A conformal image of the disc, of degree 5

The region is the image of |z| < 1 under f = z + z²/4 + z³/6 + z⁴/8 + z⁵/10. Bound the lowest eigenvalue λ of the continuum −∇² with a hard wall.

Bounds are rounded outwards (lower ones down, upper ones up). Gaps and percentages come from the printed bounds.

Here f′ = 1 + z/2 + z²/2 + z³/2 + z⁴/2. As (1 − z)f′ = 1 − z/2 − z⁵/2 has a positive real part, f is close-to-convex and so one-to-one (Kaplan). Pulled back to the disc, with z = r exp(iθ), the problem is −∇²ψ = λ|f′|²ψ. The area is π(1 + 1/8 + 1/12 + 1/16 + 1/20) ≤ 1.32084π, so with j = 2.4048255…, Faber–Krahn gives λ ≥ j²/1.32084 ≥ 4.378. The trial state 1 − r² gives λ ≤ 1/(1/6 + 1/96 + 1/240 + 1/480 + 1/840) ≤ 5.420. The torsion function solves −∇²w₁ = |f′|² term by term:

source | term of w₁ | ∫source×w₁/π
1 | (1 − r²)/4 | 7/48
r²/4 | (1 − r⁴)/64 | 67/5376
r⁴/4 | (1 − r⁶)/144 | 0.0063347
r⁶/4 | (1 − r⁸)/256 | 0.0038454
r⁸/4 | (1 − r¹⁰)/400 | 0.0025861
r × cos θ | (r − r³)/8 × cos θ | 1/64
r³/2 × cos θ | (r − r⁵)/48 × cos θ | 0.0040303
r⁵/2 × cos θ | (r − r⁷)/96 × cos θ | 0.0024709
r⁷/2 × cos θ | (r − r⁹)/160 × cos θ | 0.0016735
r² × cos 2θ | (r² − r⁴)/12 × cos 2θ | 1/192
r⁴/2 × cos 2θ | (r² − r⁶)/64 × cos 2θ | 0.0015904
r⁶/2 × cos 2θ | (r² − r⁸)/120 × cos 2θ | 0.0010739
r³ × cos 3θ | (r³ − r⁵)/16 × cos 3θ | 1/480
r⁵/2 × cos 3θ | (r³ − r⁷)/80 × cos 3θ | 0.0006994
r⁴ × cos 4θ | (r⁴ − r⁶)/20 × cos 4θ | 1/1200

The last column adds up to m₁ ≤ 0.20636. The disc with the same torsional rigidity πm₁ has a lower level (Kohler-Jobin), so λ ≥ j²/√(8m₁) ≥ 4.5010. Iterate −∇²wₙ₊₁ = |f′|²wₙ exactly, with mₙ = ∫|f′|²wₙ/π and m₀ = area/π. Then wₙ has the energy m₂ₙ₋₁/m₂ₙ, an upper bound, and the variance m₂ₙ₋₂/m₂ₙ − (m₂ₙ₋₁/m₂ₙ)². From below, Payne–Rayner's (∫ψ)² ≥ (4π/λ)∫ψ² gives λ²ⁿ⁺¹ ≥ 4/m₂ₙ, and Temple can use λ₂ ≥ 8.75, twice Faber–Krahn's bound (Krahn–Szegő).

n | m₂ₙ₋₁ | m₂ₙ | variance | Payne–Rayner | Temple | upper | Temple's gap/upper | time so far
1 | 0.206351 | 0.0432756 | 7.785 | 4.5213 | 2.813 | 4.769 | 41% | 2 ms
2 | 0.00937739 | 0.00204336 | 0.12 | 4.5534 | 4.560 | 4.5893 | 0.64% | 10 ms
3 | 0.000445737 | 9.72549×10⁻⁵ | 0.0048 | 4.5620 | 4.5820 | 4.5832 | 0.026% | 50 ms

The best mixtures of the first two, three and four iterates put λ in [4.570, 4.585], [4.582821, 4.582898] and [4.582886, 4.582888]. Against the last upper bound, Faber–Krahn is 4.5% too low, and Kohler-Jobin 1.8%.